Raising a lower bound a few Pauli strings at a time: H₈²⁺ as a flat ring with equal angles and spacing 0.80 Å

H₈²⁺, as a flat ring with equal angles and spacing 0.80 Å. We keep all 6 electrons, in 8 localized RHF/cc-pVDZ orbitals. Filled in the mean field: 1 = σ(H1–H8–H7), 2 = σ(H2–H3–H4), 3 = σ(H4–H5–H6). Empty: 4 = σ*(H3–H4), 5 = σ*(H5–H6), 6 = σ*(H2–H3), 7 = σ*(H6–H7–H8), 8 = σ*(H1–H8).

We keep only the states in which each of the orbital pairs (1, 8), (2, 6) and (3, 5) holds one up and one down electron. Orbitals 4 and 7 stay empty. Each electron is then a qubit, which is 0 in the first orbital of its pair and 1 in the second. Qubits 1, 2 and 3 are the pairs' up electrons, and 4, 5 and 6 their down electrons. Leaving out states can only raise the energy, so a lower bound for these qubits is not one for the whole active space. In Pauli strings, with rounded coefficients in millihartree and without its constant or any very small terms, H is defined as the average of this sum and its image under the exchange of qubits 1 ↔ 4, 2 ↔ 5 and 3 ↔ 6:
96 X1 − 1155 Z1 + 116 X2 − 1123 Z2 + 4 X3 − 1055 Z3 + 77 X1X2 − 29 X1Z2 − 30 Z1X2 + 21 Z1Z2 + 33 X1X3 − 9 X1Z3 + 3 Z1X3 − 7 Z1Z3 + 109 X1X4 − 61 X1Z4 + 35 Z1Z4 + 15 X1X5 − 3 X1Z5 − 25 Z1X5 + 17 Z1Z5 − 9 X1X6 + 6 X1Z6 − 11 Z1X6 − 36 X2X3 − 4 X2Z3 + 14 Z2X3 − 4 Z2Z3 + 120 X2X5 − 64 X2Z5 + 22 Z2Z5 + 10 X2X6 + 7 X2Z6 + 9 Z2X6 + 3 Z2Z6 + 126 X3X6 − 18 X3Z6 + 16 Z3Z6

E₀ is the lowest eigenvalue of this H. Its energy is linear in the moments, the expectation values of Pauli strings. As H is real, we can take the state to be real, so that strings with an odd number of Y's have moment zero. We also average the state over the exchange, so that a string and its image have the same moment. Minimizing ⟨H⟩ over all values of the moments that meet a chosen set of necessary conditions is a semidefinite program, and gives a lower bound (the moment or sum-of-squares hierarchy, or bootstrap).

The conditions that we impose are:
- Box bounds: every moment is within ±1.
- The square O†O has ⟨O†O⟩ ≥ 0 for every real combination O of the operators in a chosen basis, so that their moment matrix ⟨A†B⟩ is positive semidefinite. The basis can hold 1 and any string on one or two qubits, times i if it has an odd number of Y's. Products follow from X² = Y² = Z² = 1, XY = iZ, YZ = iX and ZX = iY. A moment enters the program when it first appears in H or in a condition, so a larger basis can bring new unknowns. So we test a candidate on the known part of its matrix, leaving out the operators whose products with it are new moments.

This H is small enough to diagonalize, so we do that first. To make a trial state, we take the main kets of the exact lowest state, and optimize and round their amplitudes. This trial state, which we don't normalize, gives an upper bound. Its kets give the qubits in order, with Z = 1 on 0 and Z = −1 on 1.
ψ = 1000|000000⟩ − 59|001001⟩ − 55|010010⟩ − 48|100100⟩ − 18|110000⟩ − 18|000110⟩ + 10|011000⟩ + 10|000011⟩ − 9|101000⟩ − 9|000101⟩ − 5|001010⟩ − 5|010001⟩ + 4|010000⟩ + 4|001100⟩ + 4|000010⟩ + 4|100001⟩ + 3|110110⟩ + 3|101101⟩ + 3|011011⟩
Its energy is U ≈ −3251.452, and its correlation energy, counted from its first ket, is 21. By the gap we mean U minus the lower bound, and by a gain or loss a rise or fall of the lower bound. We also use E₀ to judge our progress and decide when to stop.

We start with these operators in the basis:
Basis: 1
The bound is then −4502.

At each step we look for single operators or small groups that would rule out the current minimizer, and shortlist them, mainly by cheap estimates that use ψ. We try each candidate by solving again, and keep the one that raises the bound most per operator. Those that we show or work through are picked afterwards: the winner, and a sample that favours large gains and violations. Choices are made before rounding, and ties or very near ties are broken arbitrarily. Gains, losses and computed bounds follow from the rounded gaps, so a very small gain or loss shows as zero. Moments, matrix entries, weights and other diagnostics are each rounded from unrounded values, so they can disagree in the last digits, or show as zero when small. Numbers are computed in floating point unless they are called proved. Proved bounds are rounded outwards, and the windows between them come from the printed numbers, as do percentages. By the minimizer we mean the optimal moments, taken near their analytic centre if they aren't unique.

The dual solution is a certificate: it writes ⟨H⟩ as the bound plus nonnegative terms, such as weighted squares. A term's slack is its value in ψ, so the slacks add up to the gap and show where the bound, or ψ, falls short. In a tight certificate, an operator's square can therefore have a large weight only if the operator nearly annihilates ψ. A certificate's split into squares isn't unique, so squares that we quote in different places can come from different splits.

Step 1. The gap is 1251. We try 12 candidates, and show 9.
(a) The minimizer has ⟨Z1Z5⟩ = −1 (0.99 in ψ), ⟨X2⟩ = −1 (0.01 in ψ; coefficient 116 in ⟨H⟩, counting every term with this moment), ⟨Z1X2⟩ = 1 (0.01 in ψ; coefficient −30 in ⟨H⟩), ⟨Z1⟩ = 1, ⟨Z2⟩ = 1 and ⟨X2Z5⟩ = 1. For O = X2 − Z1X2 − X2Z5 + 1,
⟨O†O⟩ = 4 − 2⟨Z1⟩ − 2⟨Z2⟩ + 2⟨X2⟩ + 2⟨Z1Z5⟩ − 2⟨Z1X2⟩ − 2⟨X2Z5⟩ = 4.00 (diagonal) − 12.00 (cross terms) = −8.00, against 2.0 in ψ.
Adding X2, Z1X2 and X2Z5 would constrain ⟨X2⟩, ⟨X2Z5⟩, ⟨Z1Z5⟩, ⟨Z1X2⟩ and 2 more, whose box-bound terms have slack 117 + 63 + 34 + 30 + 14 = 258. They gain 222, though none of them helps alone.
(b) For O = Z4 − Z2Z4 + Z4X5,
⟨O†O⟩ = 3 − 2⟨Z2⟩ + 2⟨X2⟩ − 2⟨X2Z5⟩ = 3.00 − 2.00 − 2.00 − 2.00 = −3.00, against 1.0 in ψ.
Adding Z4, Z2Z4 and Z4X5 would constrain ⟨X2⟩, ⟨X2Z5⟩, ⟨Z1Z5⟩, ⟨Z1X2⟩ and 2 more, whose box-bound terms have slack 117 + 63 + 34 + 30 + 14 = 258. They gain 222, though none of them helps alone.
Gains from other candidates: X1 and X2 → 139; X2 and Z5 → 128; X2 and X1X2 → 139; X2, X2Z4 and X2Z5 → 220; X2 and X2Z5 → 128; Z2, Z1Z2 and Z2X4 → 170; Z2, Z2X4 and Z2Z6 → 30.
We keep X2, Z1X2 and X2Z5. To see why X2 and X2Z5 go together, note that X2|000000⟩ = X2Z5|000000⟩. So this ket of ψ is annihilated by X2 − X2Z5. Its square averages to 0.014 in ψ, against 1.0 for X2 alone. The new certificate has X2 in the square of X2 − 0.51 X2Z5 − 0.42 Z1X2 + 0.06, with weight 865, and its cross terms with X2 supply 112 of the coefficient 116 of ⟨X2⟩ in ⟨H⟩.

Step 2. The gap is 1029. We try 29 candidates, and show 11.
Terms with most slack, taking at most one from each block: 126(1 + ⟨X3X6⟩) has 111; 120(1 + ⟨X2X5⟩) has 107; 109(1 + ⟨X1X4⟩) has 99.
(a) The minimizer has ⟨X2⟩ = −1 (0.01 in ψ; coefficient 116 in ⟨H⟩) and ⟨Z1Z5⟩ = 1. For O = X2 + 0.7 iY2Z4 + 0.7,
⟨O†O⟩ = 1.98 − 1.4⟨Z1Z5⟩ + 1.4⟨X2⟩ = 1.98 − 1.40 − 1.40 = −0.82, against 0.61 in ψ.
Adding iY2Z4 would bring in the new moments ⟨Z1Z2Z4⟩ and ⟨Z1Z2Z5⟩, and constrain ⟨Z1Z5⟩, whose box-bound term has slack 2. It gains 19.
(b) The minimizer has ⟨X1X5⟩ = −1 (0.00 in ψ; coefficient 15 in ⟨H⟩) and ⟨X1⟩ = −1 (0.00 in ψ; coefficient 96 in ⟨H⟩). For O = X2 + X2X4 + 1,
⟨O†O⟩ = 3 + 2⟨X1⟩ + 2⟨X2⟩ + 2⟨X1X5⟩ = 3.00 − 2.00 − 2.00 − 2.00 = −3.00, against 3.0 in ψ.
Adding X2X4 would constrain ⟨X1⟩, ⟨X1Z4⟩, ⟨X1Z2⟩ and ⟨X1X5⟩, whose box-bound terms have slack 96 + 61 + 29 + 15 = 201. It gains 192.
Gains from other candidates: X1 → 95; X1 and Z4 → 241; iY2 → 105; Z3 → 8; Y1Y2 → 29; iZ1Y2 → 60; X2Z3 → 14; X2Z4 → 156; X2X6 → 36.
We keep X2X4. The new certificate has X2X4 in the square of X2 − 0.63 Z1X2 − 0.3 X2Z5 + 0.09 X2X4 + …, with weight 542, and its cross terms with X2X4 supply all of the coefficient 96 of ⟨X1⟩ in ⟨H⟩.

Step 3. The gap is 837. We try 29 candidates, and show 11.
(a) The minimizer has ⟨X2⟩ = −1 (0.01 in ψ; coefficient 116 in ⟨H⟩), ⟨Z1X5⟩ = 1 (0.01 in ψ; coefficient −25 in ⟨H⟩) and ⟨Z1⟩ = 1. For O = X2 − X2Z4 + 1,
⟨O†O⟩ = 3 − 2⟨Z1⟩ + 2⟨X2⟩ − 2⟨Z1X5⟩ = 3.00 − 2.00 − 2.00 − 2.00 = −3.00, against 1.0 in ψ.
Adding X2Z4 would constrain ⟨Z1Z4⟩, ⟨Z1Z2⟩ and ⟨Z1X5⟩, whose box-bound terms have slack 70 + 42 + 25 = 137. It gains 152.
(b) The minimizer has ⟨X2Z3⟩ = 1 (0.01 in ψ; coefficient −4 in ⟨H⟩) and ⟨Z3⟩ = 1. For O = X2 − X2Z3 + 1,
⟨O†O⟩ = 3 − 2⟨Z3⟩ + 2⟨X2⟩ − 2⟨X2Z3⟩ = 3.00 − 2.00 − 2.00 − 2.00 = −3.00, against 1.0 in ψ.
Adding X2Z3 would constrain ⟨Z3⟩, ⟨X1Z6⟩, ⟨Z2Z6⟩ and ⟨X2Z3⟩, whose box-bound terms have slack 8 + 6 + 6 + 4 = 24. It gains 23.
Gains from other candidates: Z3 and X6 → 16; Z4 → 46; X1X2 → 38; X1X2, X2Z4 and X2X5 → 183; X2X3 → 15; X2X5 → 66; X2X6 → 42; X4X6 → 16; Z5X6 → 17.
We keep X2Z4. Note that X2Z4|000000⟩ = X2|000000⟩. So this ket of ψ is annihilated by X2Z4 − X2. Its square averages to 0.011 in ψ, against 1.0 for X2Z4 alone. The new certificate has X2Z4 in the square of X2 − 0.87 X2Z4 − 0.09 Z1X2 + 0.06 + …, with weight 234, and its cross terms with X2Z4 supply all of the coefficient −25 of ⟨Z1X5⟩ in ⟨H⟩.

Step 4. The gap is 685. We try 29 candidates, and show 8.
Terms with most slack: 126(1 + ⟨X3X6⟩) has 111; 120(1 + ⟨X2X5⟩) has 107.
(a) The minimizer has ⟨Z2X6⟩ = −1 (0.00 in ψ; coefficient 9 in ⟨H⟩), ⟨Z1X6⟩ = 1 (0.00 in ψ; coefficient −11 in ⟨H⟩) and ⟨Z1Z2⟩ = 1.00. For O = X2X3 − X2Z4 + X2Z5,
⟨O†O⟩ = 3 − 2⟨Z1X6⟩ + 2⟨Z2X6⟩ − 2⟨Z1Z2⟩ = 3.00 − 2.00 − 2.00 − 2.00 = −3.00, against 1.0 in ψ.
Adding X2X3 would constrain ⟨X2X3⟩, ⟨Z1X6⟩, ⟨Z2X6⟩, ⟨X1X6⟩ and 2 more, whose box-bound terms have slack 35 + 11 + 9 + 9 + 7 = 71. It gains 43.
(b) The minimizer has ⟨X2X5⟩ = −1 (−0.11 in ψ; coefficient 120 in ⟨H⟩). For O = X2Z5 + 0.7 iY5 − 0.7 X2Z4,
⟨O†O⟩ = 1.98 + 1.4⟨X2X5⟩ − 1.4⟨Z1Z2⟩ = 1.98 − 1.40 − 1.40 = −0.82, against 0.44 in ψ.
Adding iY5 would constrain ⟨X2X5⟩, whose box-bound term has slack 107. It gains 113.
Gains from other candidates: Z1 and iY1X2 → 73; X5 → 112; Y2Y4 → 4; X2X6 → 47; Z4X5 → 102; X4X6 → 19.
We keep iY5.

Step 5. The gap is 572. We try 29 candidates, and show 11.
(a) The minimizer has ⟨X1Z5⟩ = 1 (0.00 in ψ; coefficient −3 in ⟨H⟩) and ⟨Z1⟩ = 1.00. For O = X2 − 0.7 X2Z4 + 0.7 iY2X4,
⟨O†O⟩ = 1.98 − 1.4⟨Z1⟩ − 1.4⟨X1Z5⟩ = 1.98 − 1.40 − 1.40 = −0.82, against 0.59 in ψ.
Adding iY2X4 would bring in the new moments ⟨X1Y2Y5⟩, ⟨X1Z2Z5⟩ and ⟨Z1Z2X4⟩, and constrain ⟨X1Z5⟩, whose box-bound term has slack 3. It gains 12.
(b) The minimizer has ⟨X1X5⟩ = −0.99 (0.00 in ψ; coefficient 15 in ⟨H⟩), ⟨X1X2⟩ = −1 (−0.04 in ψ; coefficient 77 in ⟨H⟩), ⟨X2X5⟩ = −0.11 and ⟨X2Z5⟩ = 0.14. For O = X1Z5 + 0.6 iY5 + 0.6 X2Z5 − 0.6,
⟨O†O⟩ = 2.08 + 1.2⟨X1X5⟩ + 1.2⟨X1X2⟩ − 1.2⟨X1Z5⟩ + 0.72⟨X2X5⟩ − 0.72⟨X2Z5⟩ = 2.08 − 1.19 − 1.20 − 1.20 − 0.08 − 0.10 = −1.69, against 2.0 in ψ.
Adding X1Z5 would bring in the new moments ⟨X1X2Z5⟩, ⟨X1X2X4Z5⟩ and ⟨X1X2Z4Z5⟩, and constrain ⟨X1X2⟩ and ⟨X1Z5⟩, whose box-bound terms have slack 74 + 3 = 77. It gains 81.
Gains from other candidates: X1 → 72; iY1 and Z1X4 → 85; X3, Z6 and X3Z6 → 25; X1Z4 → 65; X2X3 → 43; Y2Y4 → 4; X2X6 → 47; X4X6 → 19; Z5X6 → 18.
We keep X1Z5. The new certificate has X1Z5 in the square of X2Z5 − 0.97 Z1X2 + 0.19 X1Z5 + 0.13 iY5 + …, with weight 202, and its cross terms with X1Z5 supply all of the coefficient 77 of ⟨X1X2⟩ in ⟨H⟩.

Step 6. The gap is 491. We try 31 candidates, and show 8.
(a) The minimizer has ⟨X3⟩ = −1 (0.00 in ψ; coefficient 4 in ⟨H⟩), ⟨Z1X6⟩ = 1 (0.00 in ψ; coefficient −11 in ⟨H⟩) and ⟨Z1⟩ = 0.99. For O = X2 − Z1X2 + X2X6,
⟨O†O⟩ = 3 − 2⟨Z1⟩ + 2⟨X3⟩ − 2⟨Z1X6⟩ = 3.00 − 1.98 − 2.00 − 2.00 = −2.98, against 1.0 in ψ.
Adding X2X6 would bring in the new moment ⟨X1X2Z5X6⟩, and constrain ⟨X1X3⟩, ⟨Z2X3⟩, ⟨Z1X6⟩, ⟨X2X6⟩ and 2 more, whose box-bound terms have slack 32 + 14 + 11 + 10 + 7 = 74. It gains 38.
(b) The minimizer has ⟨Z2Z5⟩ = −1 (1.00 in ψ) and ⟨Z2⟩ = 0.99. For O = X2 − X2Z5 − iY2Z5,
⟨O†O⟩ = 3 − 4⟨Z2⟩ + 2⟨Z2Z5⟩ = 3.00 − 3.96 − 2.00 = −2.96, against 1.0 in ψ.
Adding iY2Z5 would bring in the new moments ⟨X1Z2Z5⟩ and ⟨Z1Z2Z5⟩, and constrain ⟨Z2Z5⟩, whose box-bound term has slack 44. It gains 47.
Gains from other candidates: Z1 and iY1X4 → 87; iY2, X2Z6 and iY2Z6 → 66; X2X3 → 31; X3Z5 → 27; Z3Z5 → 8; Z5Z6 → 9.
We keep iY2Z5. Note that iY2Z5|000000⟩ = −X2Z5|000000⟩. So this ket of ψ is annihilated by iY2Z5 + X2Z5. Its square averages to 0.014 in ψ, against 1.0 for iY2Z5 alone. The new certificate has iY2Z5 in the square of X2Z5 + 0.95 iY2Z5 + 0.11 iY5 + 0.08 X1Z5 + …, with weight 292.

In tables, O combines the new operators, and perhaps some already in the basis, so that its square has a negative average at the minimizer.

Step 7. The gap is 444. We try 31 candidates, and show 9.
Terms with most slack: 126(1 + ⟨X3X6⟩) has 111; 109(1 + ⟨X1X4⟩) has 99; 36(1 − ⟨X2X3⟩) has 35.
The off-diagonal moments that lower the minimizer's energy most, relative to ψ, are ⟨X3X6⟩ = −1 (−0.12 in ψ; coefficient 126 in ⟨H⟩), ⟨X1X4⟩ = −1 (−0.10 in ψ; coefficient 109 in ⟨H⟩) and ⟨X2X3⟩ = 1 (0.02 in ψ; coefficient −36 in ⟨H⟩).
add | O | ⟨O†O⟩ | in ψ | gain
Z1, iY1X4 | Z1 + 0.7 iY1X4 − 0.7 | −0.81 | 0.45 | 94
iY2, X2Z6 | X2 + iY2 − X2Z6 | −3.0 | 1.0 | 22
Z4, iX1Y4 | Z4 + 0.7 iX1Y4 − 0.7 | −0.81 | 0.45 | 97
Z1Z3 | Z1Z3 − 0.7 Z1X2 − 0.7 | −0.90 | 0.59 | 5
Z1Z5, Z5X6, iZ5Y6 | Z5X6 − 0.9 Z1Z5 + 0.5 iZ5Y6 + 0.9 | −3.3 | 0.28 | 81
X2X3 | X2X3 − X2Z4 + X2Z5 | −3.0 | 1.0 | 30
X2X6 | X2 − Z1X2 + X2X6 | −3.0 | 1.0 | 37
X3Z5 | X3Z5 + 0.8 iY5 + 0.8 X1Z5 | −1.2 | 2.2 | 38
X5X6 | X5X6 − 0.7 iY5 − 0.7 | −0.82 | 1.9 | 12
We keep Z4 and iX1Y4. Note that Z4|000000⟩ = |000000⟩. So this ket of ψ is annihilated by Z4 − 1. Its square averages to 0.011 in ψ, against 1.0 for Z4 alone. The new certificate has Z4 in the square of Z4 + 0.18 iX1Y4 − 0.04 X2 − 0.99 + …, with weight 308, and its cross terms with Z4 supply all of the coefficient 109 of ⟨X1X4⟩ in ⟨H⟩.

Step 8. The gap is 347. We try 29 candidates, and show 7.
(a) The minimizer has ⟨X3Z6⟩ = 1 (0.00 in ψ; coefficient −18 in ⟨H⟩), ⟨X2Z6⟩ = −1 (0.01 in ψ; coefficient 7 in ⟨H⟩), ⟨X2Z3⟩ = 1 (0.01 in ψ; coefficient −4 in ⟨H⟩), ⟨X2X3⟩ = 1, ⟨X2X5⟩ = −0.11 and ⟨X2X6⟩ = −1. For O = Z3 − X6 − 0.8 X2 + 0.8 X5,
⟨O†O⟩ = 3.28 − 2⟨X3Z6⟩ − 1.6⟨X2Z3⟩ + 1.6⟨X2Z6⟩ + 1.6⟨X2X6⟩ − 1.6⟨X2X3⟩ − 1.28⟨X2X5⟩ = 3.28 (diagonal) − 8.26 (cross terms) = −4.98, against 3.4 in ψ.
Adding Z3, X5 and X6 would bring in 14 new moments, and constrain ⟨X2X3⟩, ⟨X3Z6⟩, ⟨X2X6⟩, ⟨Z3⟩ and 4 more, whose box-bound terms have slack 35 + 18 + 10 + 8 + 18 = 89. They gain 73, and separately they gain 5, 2 and 11.
(b) The minimizer has ⟨X3⟩ = −1 (0.00 in ψ; coefficient 4 in ⟨H⟩), ⟨Z1X6⟩ = 1 (0.00 in ψ; coefficient −11 in ⟨H⟩) and ⟨Z1⟩ = 0.98. For O = Z4 + X3Z4 − 1,
⟨O†O⟩ = 3 + 2⟨X3⟩ − 2⟨Z1⟩ − 2⟨Z1X6⟩ = 3.00 − 2.00 − 1.96 − 2.00 = −2.96, against 1.0 in ψ.
Adding X3Z4 would bring in 5 new moments, and constrain ⟨X2X3⟩, ⟨Z1X6⟩ and ⟨X3⟩, whose box-bound terms have slack 35 + 11 + 4 = 50. It gains 45.
Gains from other candidates: Z1X3 → 29; X2X3 → 34; X2X6 → 41; Z3Z4 → 5; Z3Z5 → 12.
We keep X3Z4.

Step 9. The gap is 302. We try 29 candidates, and show 9.
Terms with most slack: 126(1 + ⟨X3X6⟩) has 111; 33(1 + ⟨X1X3⟩) has 32; 16(1 + ⟨Z3Z6⟩) has 32.
(a) The minimizer has ⟨X1X3X4⟩ = 0.40 (0.00 in ψ; coefficient 0 in ⟨H⟩) and ⟨Z1⟩ = 0.979. For O = X3Z4 − 0.9 X3 − 0.4 iX1Y4,
⟨O†O⟩ = 1.97 − 1.8⟨Z1⟩ − 0.8⟨X1X3X4⟩ = 1.970 − 1.762 − 0.320 = −0.112, against 0.18 in ψ.
Adding X3 would bring in 4 new moments. It gains 1.
(b) The minimizer has ⟨Z2X3⟩ = −1 (0.00 in ψ; coefficient 14 in ⟨H⟩), ⟨X1X3⟩ = −1 (−0.02 in ψ; coefficient 33 in ⟨H⟩), ⟨Z1X6⟩ = 0.38 (0.00 in ψ; coefficient −11 in ⟨H⟩), ⟨X1Z2⟩ = −0.03, ⟨X1Z4⟩ = 0.20 and ⟨Z1Z5⟩ = 0.97. For O = X2X6 + 0.9 X2Z5 − 0.8 Z1X2 + 0.6 X2X4,
⟨O†O⟩ = 2.81 + 1.8⟨Z2X3⟩ − 1.6⟨Z1X6⟩ + 1.2⟨X1X3⟩ − 1.44⟨Z1Z5⟩ + 1.08⟨X1Z2⟩ − 0.96⟨X1Z4⟩ = 2.81 (diagonal) − 5.23 (cross terms) = −2.42, against 1.4 in ψ.
Adding X2X6 would bring in 4 new moments, and constrain ⟨X1X3⟩, ⟨Z2X3⟩, ⟨X2X6⟩ and ⟨Z1X3⟩, whose box-bound terms have slack 32 + 14 + 10 + 3 = 59. It gains 27.
Gains from other candidates: Z3 → 5; X2X3 → 11; X2Z3 → 16; iY2Z3 → 6; Z2X3 and Z2X6 → 26; X4X6 → 27; iY4X6 → 26.
We keep X2X6. The new certificate has X2X6 in the square of Z1X2 − X2X6 − 0.99 X2X4 − 0.42 X2Z5 + …, with weight 17, and its cross terms with X2X6 supply all of the coefficient 14 of ⟨Z2X3⟩ in ⟨H⟩.

Steps 10 to 26, showing only what we keep:
step | gap | add | O | ⟨O†O⟩ | in ψ | gain
10 | 274.5 | X2Z3 | X2 − X2Z3 − X2Z5 | −3.0 | 1.0 | 35.0
11 | 239.5 | Z3, iY3X6 | Z3 + 0.7 iY3X6 − 0.7 | −0.82 | 0.43 | 117.2
12 | 122.3 | X2Z6 | X2 − X2Z3 − X2Z6 | −3.0 | 1.0 | 45.9
13 | 76.4 | Y2Y6 | X2Z6 + Y2Y6 − 0.7 X2Z3 + 0.7 X2X6 | −1.9 | 0.20 | 29.7
14 | 46.7 | iX2Y4 | X2X4 − 0.9 Z1X2 + 0.9 X2Z3 + 0.9 iX2Y4 | −0.39 | 0.040 | 12.6
15 | 34.1 | X2X3 | X2X4 − 0.7 X2X3 + 0.7 iX2Y4 | −0.80 | 0.57 | 11.4
16 | 22.72 | Z2Z5 | Z2Z5 + 0.7 X1Z5 − 0.6 X2X6 − 1.4 | −1.4 | 1.0 | 13.35
17 | 9.37 | X1X2 | X2X4 + iX2Y4 + 0.1 X1X2 + 0.1 X2X6 | −0.014 | 0.0081 | 4.07
18 | 5.30 | X2X5 | X2X4 + iX2Y4 + 0.1 X1X2 + 0.1 X2X5 | −0.0050 | 0.0046 | 1.92
19 | 3.38 | Z2 | Z2 − 0.1 X2X5 − 0.1 X2X6 − 0.05 X1X2 − 1 | −0.0053 | 0.0090 | 1.02
20 | 2.356 | iX2Y3 | X2X3 + iX2Y3 − 0.8 Z4 + 0.1 X2X6 + 0.8 | −0.057 | 0.0081 | 0.877
21 | 1.479 | Z1Z4 | Z4 − 0.5 Z1Z4 + 0.1 iX1Y4 − 0.5 | −0.012 | 0.0009 | 0.706
22 | 0.773 | Z3Z6 | Z3 − 0.5 Z3Z6 + 0.1 iY3X6 − 0.5 | −0.015 | 0.0007 | 0.484
23 | 0.289 | iY4X5 | Z4 − 0.44 Z3Z6 + 0.1 iX1Y4 + 0.04 iY4X5 + 0.03 Y2Y6 − 0.55 | −0.0010 | 0.0015 | 0.066
24 | 0.223 | Z1 | Z3 − 0.67 Z2 − 0.32 Z1 + 0.12 iY3X6 + 0.08 X2X5 + 0.03 X1X2 | −0.00090 | 0.0014 | 0.054
25 | 0.169 | iY2 | X2X3 + iX2Y3 − 0.59 X2 − 0.59 iY2 + 0.12 X2X6 + 0.06 iY5 | −0.00039 | 0.0014 | 0.038
26 | 0.131 | iY1X2 | X1X2 − Z2Z5 + Z3Z6 + 0.9 iY1X2 | −0.072 | 0.016 | 0.032

With 30 operators added, the bound is −3251.551 and the gap is 0.099. We stop here, because little is left to gain in this way.

Putting every allowed operator into the basis would leave a gap of 0.050.

To see which of the first 18 choices still matter, we take each out of the final basis in turn:
operators | gain when added | loss if removed now
X2, Z1X2, X2Z5 | 222 | 1.167
X2X4 | 192 | 0.783
X2Z4 | 152 | 0.158
iY5 | 113 | 0.314
X1Z5 | 81 | 0.000
iY2Z5 | 47 | 0.568
Z4, iX1Y4 | 97 | 0.801
X3Z4 | 45 | 0.000
X2X6 | 27 | 2.191
X2Z3 | 35.0 | 0.034
Z3, iY3X6 | 117.2 | 0.522
X2Z6 | 45.9 | 0.164
Y2Y6 | 29.7 | 0.001
iX2Y4 | 12.6 | 0.036
X2X3 | 11.4 | 1.316
Z2Z5 | 13.35 | 0.027
X1X2 | 4.07 | 2.717
X2X5 | 1.92 | 0.877

The sum-of-squares certificate for the conditions that we chose, rounded to rational numbers and verified in exact arithmetic, proves E₀ ≥ −3251.551. These are some of its main squares:
weight | operator | slack
498 | X2X3 + 0.99 iX2Y3 + 0.12 X2X6 − 0.04 + … | 0.016
412 | Z2 − 0.22 X2 + 0.22 X2Z5 − 1.14 + … | 0.028
323 | X2X4 + 0.99 iX2Y4 + 0.16 X1X2 − 0.07 Z1X2 + … | 0.028
191 | iY1X2 + X1X2 − 0.1 iX2Y4 + 0.09 + … | 0.011
37 | Z3 − 0.41 Z3Z6 + 0.12 iY3X6 − 0.48 + … | 0.009
36 | X2Z5 + 0.73 iY2Z5 − 0.72 X2 − 0.45 iY2 + … | 0.005
Note that X2X3|000000⟩ = −iX2Y3|000000⟩. So this ket of ψ is annihilated by X2X3 + iX2Y3. Its square averages to 0.015 in ψ, against 1.0 for X2X3 alone.

With the trial state, we have proved −3251.551 ≤ E₀ ≤ −3251.451, a window of 0.100, or 0.48% of ψ's correlation energy. Our earlier diagonalization gave E₀ ≈ −3251.502, so the lower bound is off by 0.049 and the upper by 0.051.